Free energy of a mixed-spin Heisenberg cluster of seven sites

Quantum spins a, b, d, e, f, g of size 1/2 and c of size 1 have H = ΣJ S·S′ = a·b + a·c + a·d + b·c + b·d + b·f + c·d + c·f + c·g + e·f. With ħ and Boltzmann's constant 1, bound F = −T ln Z at T = 1.

Bounds are rounded outwards (lower ones down, upper ones up), and the gaps between them come from the printed numbers.

There are 2⁶ × 3 = 192 states. With X = S(S + 1) = 3/4 and 2, the means mₙ of Hⁿ over them are m₁ = 0, m₂ = ΣJ²XX′/3 = (5×(3/4)² + 5×(3/4)×2)/3 = 55/16 and, with five triangles, abc, abd, acd, bcd and bcf, m₃ = (2/3)ΣΠ(JX) − ΣJ³XX′/6 = (2/3)(4×9/8 + 27/64) − (165/16)/6 = 25/16. Exact integer traces give the next ones as 7325/256, 3405/128, 1255155/4096, 1554539/4096.

Adding angular momenta, (a·b + a·d + b·d) ≥ −3/4, c·(a + b + d + g) ≥ −3 and f·(b + c + e) ≥ −3/2, so H ≥ −21/4. Parallel spins give the ceiling 15/4.

Z/192 is the mean over the spectrum of φ(x) = exp(−x), whose derivatives alternate in sign. A Gauss, Radau or Lobatto rule replaces the spectrum by a few weighted nodes with the same first K moments. It fixes none, one or both of those two ends as nodes, and the others are the roots of an orthogonal polynomial. By Hermite's remainder it overestimates Z if it has a node at −21/4, and otherwise underestimates it.
K = 2: Radau gives (55/496) φ(−21/4) + (441/496) φ(55/84) ≈ 21.13 + 0.46, so F ≥ −8.330.
   Radau gives (45/56) φ(−11/12) + (11/56) φ(15/4) ≈ 2.0097 + 0.0046, so F ≤ −5.957.
K = 3: Lobatto gives 0.043351 φ(−21/4) + 0.80698 φ(−43/104) + 0.14967 φ(15/4) ≈ 8.261 + 1.220 + 0.004, so F ≥ −7.508.
   Gauss, from the roots of 176x² − 80x − 605, gives 0.5608 φ((10 − √6755)/44) + 0.4392 φ((10 + √6755)/44) ≈ 2.893 + 0.054, so F ≤ −6.338.
K = 4: Radau, from the roots of 37328x² − 51560x − 105665, gives 0.01897 φ(−21/4) + 0.6494 φ(−1.128) + 0.3316 φ(2.509) ≈ 3.615 + 2.006 + 0.027, so F ≥ −6.989.
   Radau, from the roots of 2512x² + 3800x − 4105, gives 0.34670 φ(−2.2417) + 0.5537 φ(0.7290) + (453/4547) φ(15/4) ≈ 3.262 + 0.267 + 0.002, so F ≤ −6.519.
K = 5: Lobatto, from the roots of 361456x² + 251096x − 712933, gives 0.007817 φ(−21/4) + 0.44344 φ(−1.7941) + 0.46071 φ(1.0994) + 0.08803 φ(15/4) ≈ 1.490 + 2.667 + 0.153 + 0.002, so F ≥ −6.719.
   Gauss, from the roots of 12080x³ − 6176x² − 97745x + 2355, gives 0.23304 φ(−2.6134) + 0.5750 φ(0.02406) + 0.1920 φ(3.101) ≈ 3.180 + 0.561 + 0.009, so F ≤ −6.579.
K = 6: Radau, from the roots of x³ − 1.3857x² − 6.8836x + 2.6703, gives 0.003683 φ(−21/4) + 0.31257 φ(−2.2328) + 0.5222 φ(0.3679) + 0.1615 φ(3.251) ≈ 0.702 + 2.915 + 0.361 + 0.006, so F ≥ −6.640.
   Radau, from the roots of x³ + 1.70786x² − 4.73453x − 3.43143, gives 0.15211 φ(−2.9253) + 0.50763 φ(−0.6337) + 0.26824 φ(1.851) + 0.072020 φ(15/4) ≈ 2.835 + 0.957 + 0.042 + 0.002, so F ≤ −6.601.

Twenty traces took <0.01 s. Gaps are relative to −T ln 192 − F, which is 1.35 at the last row's midpoint, and K = 11 is skipped.
K | F ≥ | F ≤ | gap
6 | −6.640 | −6.601 | 2.9%
7 | −6.6168 | −6.6080 | 0.65%
8 | −6.6119 | −6.6099 | 0.15%
9 | −6.61056 | −6.61022 | 0.025%
10 | −6.610359 | −6.610300 | 0.0044%
12 | −6.6103154 | −6.6103139 | 0.00011%
13 | −6.61031438 | −6.61031419 | 1.4×10⁻⁵%
For the lower bound at K = 6, the bond-by-bond floor −35/4 gives −6.763, and the floor −3.96 from a certified diagonalization gives −6.621.

The susceptibility has χT = tr M²e^(−H/T)/Z, with M = ΣSᶻ. The same rules bound that trace, on the spectrum weighted by M², and it is divided by the opposite bound on Z. The mean of M² over all states is ΣX/3 = 13/6, that of M²H is (2/9)ΣJXX′ = 55/24, and higher powers of H give 315/32, 9349/384, 51111/512, 1868755/6144. With K = 12:
T | F ≥ | F ≤ | χT ≥ | χT ≤
4 | −21.440 | −21.439 | 1.671 | 1.672
2 | −11.288 | −11.287 | 1.322 | 1.323
1 | −6.611 | −6.610 | 0.911 | 0.912
1/2 | −4.729 | −4.727 | 0.535 | 0.539
1/4 | −4.23 | −4.11 | 0.15 | 0.50